Quantum Max Cut on a ring of 13 with third-neighbour bonds

On 13 qubits, hᵢⱼ = (1 − SWAPᵢⱼ)/2 projects on a singlet. Bound the top eigenvalue λ of Σ hᵢⱼ over the 26 edges 1–2, 1–4, 1–11, 1–13, 2–3, 2–5, 2–12, 3–4, 3–6, 3–13, 4–5, 4–7, 5–6, 5–8, 6–7, 6–9, 7–8, 7–10, 8–9, 8–11, 9–10, 9–12, 10–11, 10–13, 11–12, 12–13.

Bounds are rounded outwards (lower ones down, upper ones up). Percentages come from the printed bounds, and the share of λ that the matching achieves is rounded down.

Any state's score bounds λ from below. A maximum cut, {1,3,5,7,9,11,13} | {2,4,6,8,10,12}, misses 1–11, 1–13, 2–12, 3–13, and scores 22/2 as a product state. Singlets on the matching 1–13, 2–12, 3–4, 5–8, 6–9, 7–10 leave 1/4 on the other edges, and score 6 + 20/4 = 11.

From above, a star of d edges has Σh ≤ (d+1)/2, so the positive parts of 2⟨h⟩ − 1 form a fractional matching. Its dual, yᵢ + yⱼ ≥ 1 with y = 1/2 on every vertex, gives λ ≤ (26 + 6.5)/2 = 16.25.

Squares of Hermitian operators are nonnegative, and expand by h² = h and {hᵢⱼ, hᵢₖ} = (hᵢⱼ + hᵢₖ − hⱼₖ)/2. Images are under the 26 symmetries generated by (1 2)(3 13)(4 12)(5 11)(6 10)(7 9) and (1 13 12 11 10 9 8 7 6 5 4 3 2).
  (5 − 2(h₁,₂ + h₁,₄ + h₁,₁₁ + h₁,₁₃))² = 25 − 10(h₁,₂ + h₁,₄ + h₁,₁₁ + h₁,₁₃) − 2(h₂,₄ + h₂,₁₁ + h₂,₁₃ + h₄,₁₁ + h₄,₁₃ + h₁₁,₁₃), weight 1, 13 images
The weighted sum is ≥ 0, with constant 13×25 = 325. Dropping non-edges, each coefficient of −h should reach 20:
  13 edges like 1–2: 2×10 = 20
  13 edges like 1–4: 2×10 = 20
So λ ≤ 325/20 = 16.25.

Diagonalization certifies 14.7761 ≤ λ ≤ 14.7762. Measured from the lower end, the stars are 10% off and these squares 10%. At level k of a hierarchy, a semidefinite program finds the best sum of squares of degree-k polynomials in Paulis or swaps:
  Pauli level 1 (6 moments): λ ≤ 23.2647, 57% off
  swap level 1 (111 moments): λ ≤ 15.4104, 4.3% off
  Pauli level 2 (111 moments, 0.2 s): λ ≤ 15.2289, 3.1% off

Uncertified ⟨h⟩ at swap level 1 (in brackets, one of several top eigenstates, symmetrized), for one edge of each symmetry class: 0.63 (0.62) on 1–2, 0.55 (0.52) on 1–4. The relaxation puts 24.367 on the 78 pairs within {1…13}, where a total spin ≥ 1/2 allows (13 − 1)(13 + 3)/8 = 24. That constraint alone gives 15.2284, closing 29% of the gap.

Total spin 13/2 scores 0. For each lower total spin S, the top eigenvalue, and its bound from swap level 1 with ⟨hS²⟩ = S(S+1)⟨h⟩ imposed:
  S = 11/2, irrep [12,1], dimension 13 − 1 = 12: 3.719; bound 3.845
  S = 9/2, irrep [11,2], dimension 78 − 13 = 65: 7.030; bound 7.445
  S = 7/2, irrep [10,3], dimension 286 − 78 = 208: 9.795; bound 10.445
  S = 5/2, irrep [9,4], dimension 715 − 286 = 429: 12.008; bound 12.695
  S = 3/2, irrep [8,5], dimension 1287 − 715 = 572: 13.661; bound 14.287
  S = 1/2, irrep [7,6], dimension 1716 − 1287 = 429: 14.776; bound 15.217
Only S = 1/2 has a bound reaching λ.

By the printed squares alone, the matching achieves 11/16.25 ≥ 67.6% of λ. With an integral matching the star formula would read (26 + 6)/2 = 16, which the squares miss but diagonalization confirms.